Adsorbed layer on the checkerboard lattice, with a hard core, V₂, V₂′, V₃ and V₄

The infinite checkerboard lattice consists of the integer points (x, y) with x + y odd, with metric R² = x² + y². Only symmetries that also keep the grid of points with x and y both even count. Each site has an occupation n = 0 or 1, and H = Σ V nᵢnⱼ, counting each pair once, with couplings labelled by symmetry class. No two particles may form a pair of class 1. The particles model adatoms on the bridge sites of an fcc(100) face, ignoring any lower symmetry of the substrate.

class | R² | example | pairs per site
1 | 2 | (1,0) to (0,1) | 2
2 | 4 | (−1,0) to (1,0) | 1
2′ | 4 | (0,1) to (2,1) | 1
3 | 8 | (−1,0) to (1,2) | 2
4 | 10 | (3,0) to (0,1) | 4

Bound the least energy per site E₀ at each coverage θ from 0 to close packing, for (V₂, V₂′, V₃, V₄) = (5, 4, 1, −1), (4, 3, 2, 4), (4, 4, 1, 1) and (6, 5, 3, 2).

With spatial averages θ = ⟨n⟩ and P = ⟨nᵢnⱼ⟩, the energy per site is E = V₂P₂ + V₂′P₂′ + 2V₃P₃ + 4V₄P₄. An inequality that holds in every state of a small cluster can be averaged over all the cluster's symmetry images. That makes it a linear constraint on these moments in any configuration, periodic or not. Below, a, b, c, … are the values on a cluster's sites, in order, and brackets give the classes of their pairs. Coexisting domains of two structures attain the chord between their points (θ, E). Kanamori's method proves a chord to be E₀ by writing E minus the chord as a sum of nonnegative terms.

For (5, 4, 1, −1), E = 5P₂ + 4P₂′ + 2P₃ − 4P₄. A search of periodic cells suggests these structures, with moments (θ, P₂, P₂′, P₃, P₄):
I: the empty lattice; (0, 0, 0, 0, 0); E = 0
II: particles only where 2x − y ≡ 0 mod 5 (10-site √5×√5 cell); (1/5, 0, 0, 0, 1/10); E = −2/5
III: particles only where 3x + y ≡ 1 mod 8 (8-site cell); (1/4, 0, 0, 1/8, 1/8); E = −1/4
IV: particles only where y ≡ 0 mod 3 (6-site cell); (1/3, 1/6, 1/6, 0, 1/6); E = 5/6
V: particles only where x ≡ 0 mod 2 (2-site cell); (1/2, 1/2, 1/2, 1/2, 0); E = 11/2

On the 4-site cluster a (0,−1), b (1,0), c (3,0), d (0,1) [ab, bd excluded; ad, bc in class 2; ac, cd in 4], the integer N = a+b−c+d has ⟨N⟩ = 2θ and ⟨N²⟩ = 4θ − 4P₄, so N(N−1) ≥ 0 gives L₁ = θ − 2P₄ ≥ 0.
Chord I–II is exact, as E + 2θ = 2L₁ + 5P₂ + 4P₂′ + 2P₃ ≥ 0.
On the centred square a (0,−1), b (2,−1), c (1,0), d (0,1), e (2,1) [ac, bc, cd, ce excluded; ad, be in 2; ab, de in 2′; ae, bd in 3], N = a+b+c+d+e has ⟨N⟩ = 5θ and ⟨N²⟩ = 5θ + 4P₂ + 4P₂′ + 4P₃, so (N−1)(N−2) ≥ 0 gives L₂ = 1 − 5θ + 2P₂ + 2P₂′ + 2P₃ ≥ 0.
Chord II–III is exact, as E − (3θ − 1) = 2L₁ + L₂ + 3P₂ + 2P₂′ ≥ 0.
On the square a (1,0), b (0,1), c (2,1), d (1,2) [ab, ac, bd, cd excluded; ad, bc in 2′], N = a+b+c+d has ⟨N⟩ = 4θ and ⟨N²⟩ = 4θ + 4P₂′, so (N−1)(N−2) ≥ 0 gives L₃ = 1 − 4θ + 2P₂′ ≥ 0.
On the square a (0,−1), b (−1,0), c (1,0), d (0,1) [ab, ac, bd, cd excluded; ad, bc in 2], N = a+b+c+d has ⟨N⟩ = 4θ and ⟨N²⟩ = 4θ + 4P₂, so (N−1)(N−2) ≥ 0 gives L₄ = 1 − 4θ + 2P₂ ≥ 0.
Chord III–IV is exact, as E − (13θ − 7/2) = 2L₁ + L₂ + L₃ + (3/2)L₄ ≥ 0.
On (−1,0), (1,0), (1,2) [ab in 2; bc in 2′; ac in 3], (a−b+c)(a−b+c−1) ≥ 0 gives L₅ = θ − P₂ − P₂′ + P₃ ≥ 0.
On (1,0), (3,0), (0,1) [ac excluded; ab in 2; bc in 4], (a−b+c)(a−b+c−1) ≥ 0 gives L₆ = θ − P₂ − P₄ ≥ 0.
Chord IV–V is exact, as E − (28θ − 17/2) = 3L₃ + (11/2)L₄ + 2L₅ + 4L₆ ≥ 0.
Also 1/2 − θ = (1/2)L₄ + L₆ + P₄, so V is close-packed.

So at chemical potential μ the ground state has θ = 1/5 for −2 < μ < 3, θ = 1/4 for 3 < μ < 13 and θ = 1/3 for 13 < μ < 28. A linear program at fixed θ also bounds E₀, starting from the range that the one-site moment leaves each term alone (Fréchet's inequalities). The table gives its bound at the θ of II, III, IV and V as larger clusters are admitted, and the worst gap there, relative to |E| = 11/2 of V.

θ | 1/5 | 1/4 | 1/3 | 1/2 | gap
each term alone (Fréchet) | −4/5 | −1 | −4/3 | −2 | 136%
plus L on ≤ 3 sites | −4/5 | −1 | −4/3 | −2 | 136%
plus L on ≤ 4 sites | −2/5 | −1/2 | 5/6 | 11/2 | 4.5%
plus L on ≤ 5 sites | −2/5 | −1/4 | 5/6 | 11/2 | 0

For (4, 3, 2, 4), E = 4P₂ + 3P₂′ + 4P₃ + 16P₄. The candidates are:
I: θ = 0, E = 0
VI: particles only at (0,1), with periods (4,0), (0,4) (8-site 2×2 cell); (1/8, 0, 0, 0, 0); E = 0
VII: particles only where y ≡ 1 mod 4 (4-site cell); (1/4, 0, 1/4, 0, 0); E = 3/4
VIII: particles only at (0,1), (0,3), (2,3), with periods (4,0), (0,4) (8-site 2×2 cell); (3/8, 1/4, 1/4, 1/4, 0); E = 11/4
V: θ = 1/2, E = 11/2

Chord I–VI is exact, as E = 4P₂ + 3P₂′ + 4P₃ + 16P₄ ≥ 0.
On a (1,−2), b (0,−1), c (2,−1), d (−1,0), e (1,0), f (−2,1), g (0,1), k (2,1), l (−1,2), m (1,2), add these lines, whose means follow the arrows:
  −(b + c + d + e + g + k + l + m) → −8θ
  bg + ck + de + lm → 4P₂
  bc + dl + em + gk → 4P₂′
  bk + cg + dm + el → 4P₃
  ag + ak + bl + bm + cd + cm + dk + ef + fm + kl → 10P₄
  cl − af → 0, in a further class 6, with R² = 18
Over 103 allowed states the least sum is −1, so L₇ = 1 − 8θ + 4P₂ + 4P₂′ + 4P₃ + 10P₄ ≥ 0.
Chord VI–VII is exact, as E − (6θ − 3/4) = (3/4)L₇ + P₂ + P₃ + (17/2)P₄ ≥ 0.
On a (0,−1), b (2,−1), c (−1,0), d (1,0), e (0,1), f (2,1), g (−1,2), k (1,2), add:
  −2(b + d + e + g) − 3(a + c + f + k) → −20θ
  ae + bf + cd + gk → 4P₂
  ab + cg + dk + ef → 4P₂′
  2(af + ck) + be + dg → 6P₃
  2(ag + ak + bc + bk + cf + fg) → 12P₄
Over 52 allowed states the least sum is −4, so L₈ = 2 − 10θ + 2P₂ + 2P₂′ + 3P₃ + 6P₄ ≥ 0.
On the sites of L₈, add:
  −2(b + f + g + k) − 3(a + c + d + e) → −20θ
  2(ae + cd) + bf + gk → 6P₂
  ab + cg + dk + ef → 4P₂′
  af + be + ck + dg → 4P₃
  2(ag + bc) + ak + bk + cf + fg → 8P₄
Over 52 allowed states the least sum is −4, so L₉ = 2 − 10θ + 3P₂ + 2P₂′ + 2P₃ + 4P₄ ≥ 0.
Chord VII–VIII is exact, as E − (16θ − 13/4) = (1/4)L₄ + L₈ + (1/2)L₉ + 8P₄ ≥ 0.
On a (2,−1), b (−1,0), c (0,1), d (1,2) [bc, cd excluded; ac, bd in 3; ab, ad in 4], N = a+b+c+d has ⟨N⟩ = 4θ and ⟨N²⟩ = 4θ + 4P₃ + 4P₄, so (N−1)(N−2) ≥ 0 gives L₁₀ = 1 − 4θ + 2P₃ + 2P₄ ≥ 0.
Chord VIII–V is exact, as E − (22θ − 11/2) = (3/2)L₃ + 2L₄ + 2L₁₀ + 12P₄ ≥ 0.
So θ = 1/8 for 0 < μ < 6, θ = 1/4 for 6 < μ < 16 and θ = 3/8 for 16 < μ < 22. At θ = 1/2 the linear program's bound, with Fréchet's inequalities always kept, drops from 11/2 to 19/4 without L₃ and 29/6 without L₄. No other single L matters there.

For (4, 4, 1, 1), E = 4P₂ + 4P₂′ + 2P₃ + 4P₄. The candidates are:
I: θ = 0, E = 0
VI: θ = 1/8, E = 0
IX: particles only at (1,0), with periods (2,2), (2,−2) (4-site √2×√2 cell); (1/4, 0, 0, 1/4, 0); E = 1/2
VIII: θ = 3/8, E = 5/2
V: θ = 1/2, E = 5

Chord I–VI is exact, as E = 4P₂ + 4P₂′ + 2P₃ + 4P₄ ≥ 0.
On a (0,−1), b (2,−1), c (−1,0), d (1,0), e (3,0), f (0,1), g (2,1), k (−1,2), l (1,2), m (0,3), add:
  −(a + b + c + d + f + g + k + l) → −8θ
  af + bg + cd + de + fm + kl → 6P₂
  ab + ck + dl + fg → 4P₂′
  ag + bf + cl + dk → 4P₃
  ae + ak + al + bc + bl + cg + cm + gk → 8P₄
  bk − em → 0, in class 6
Over 103 allowed states the least sum is −1, so L₁₁ = 1 − 8θ + 6P₂ + 4P₂′ + 4P₃ + 8P₄ ≥ 0.
Chord VI–IX is exact, as E − (4θ − 1/2) = (1/2)L₁₁ + P₂ + 2P₂′ ≥ 0.
Chord IX–VIII is exact, as E − (16θ − 7/2) = L₃ + (1/2)L₄ + L₉ ≥ 0.
Chord VIII–V is exact, as E − (20θ − 5) = 2L₃ + 2L₄ + L₁₀ + 2P₄ ≥ 0.
So θ = 1/8 for 0 < μ < 4, θ = 1/4 for 4 < μ < 16 and θ = 3/8 for 16 < μ < 20. At θ = 1/2 the linear program's bound drops from 5 to 4 without L₃ and 4 without L₄. No other single L matters there.

For (6, 5, 3, 2), E = 6P₂ + 5P₂′ + 6P₃ + 8P₄. The candidates are:
I: θ = 0, E = 0
VI: θ = 1/8, E = 0
X: particles only where 3x + y ≡ 1 mod 12 (12-site cell); (1/6, 0, 0, 0, 1/24); E = 1/3
VII: θ = 1/4, E = 5/4
IV: θ = 1/3, E = 19/6
VIII: θ = 3/8, E = 17/4
V: θ = 1/2, E = 17/2

Chord I–VI is exact, as E = 6P₂ + 5P₂′ + 6P₃ + 8P₄ ≥ 0.
Chord VI–X is exact, as E − (8θ − 1) = L₁₁ + P₂′ + 2P₃ ≥ 0.
On a (0,−1), b (2,−1), c (−1,0), d (1,0), e (0,1), f (2,1), g (1,2) [ac, ad, bd, ce, de, df, eg, fg excluded; ae, bf, cd in 2; ab, dg, ef in 2′; af, be, cg in 3; ag, bc, bg, cf in 4], N = a+b+c+d+e+f+g has ⟨N⟩ = 7θ and ⟨N²⟩ = 7θ + 6P₂ + 6P₂′ + 6P₃ + 8P₄, so (N−1)(N−2) ≥ 0 gives L₁₂ = 1 − 7θ + 3P₂ + 3P₂′ + 3P₃ + 4P₄ ≥ 0.
Chord X–VII is exact, as E − (11θ − 3/2) = (1/2)L₁₁ + L₁₂ + P₃ ≥ 0.
On the sites of L₁₁, add:
  −(e + m) − 2(a + b + c + g + k + l) − 3(d + f) → −20θ
  af + bg + cd + de + fm + kl → 6P₂
  ab + ck + dl + fg → 4P₂′
  ag + bf + cl + dk → 4P₃
  ae + ak + bc + bl + cm + gk → 6P₄
Over 103 allowed states the least sum is −4, so L₁₃ = 2 − 10θ + 3P₂ + 2P₂′ + 2P₃ + 3P₄ ≥ 0.
On a (1,−2), b (0,−1), c (2,−1), d (−1,0), e (1,0), f (3,0), g (−2,1), k (0,1), l (2,1), m (−1,2), o (1,2), p (0,3), add:
  −(a + f + g + p) − 2(b + c + d + l + m + o) − 3(e + k) → −22θ
  bk + cl + de + ef + kp + mo → 6P₂
  ae + bc + dm + eo + gk + kl → 6P₂′
  af + bl + ck + do + em + gp → 6P₃
  al + bf + bm + cd + co + dp + go + lm → 8P₄
Over 227 allowed states the least sum is −4, so L₁₄ = 2 − 11θ + 3P₂ + 3P₂′ + 3P₃ + 4P₄ ≥ 0.
Chord VII–IV is exact, as E − (23θ − 9/2) = (1/2)L₁₀ + L₁₃ + L₁₄ ≥ 0.
Chord IV–VIII is exact, as E − (26θ − 11/2) = (1/2)L₃ + L₁₀ + 2L₁₃ ≥ 0.
Chord VIII–V is exact, as E − (34θ − 17/2) = (5/2)L₃ + 3L₄ + 3L₁₀ + 2P₄ ≥ 0.
So θ = 1/8 for 0 < μ < 8, θ = 1/6 for 8 < μ < 11, θ = 1/4 for 11 < μ < 23, θ = 1/3 for 23 < μ < 26 and θ = 3/8 for 26 < μ < 34. At θ = 1/2 the linear program's bound drops from 17/2 to 29/4 without L₃ and 15/2 without L₄. No other single L matters there.

The searches whose results were kept took 0.5 s, with candidate clusters and inequalities already listed.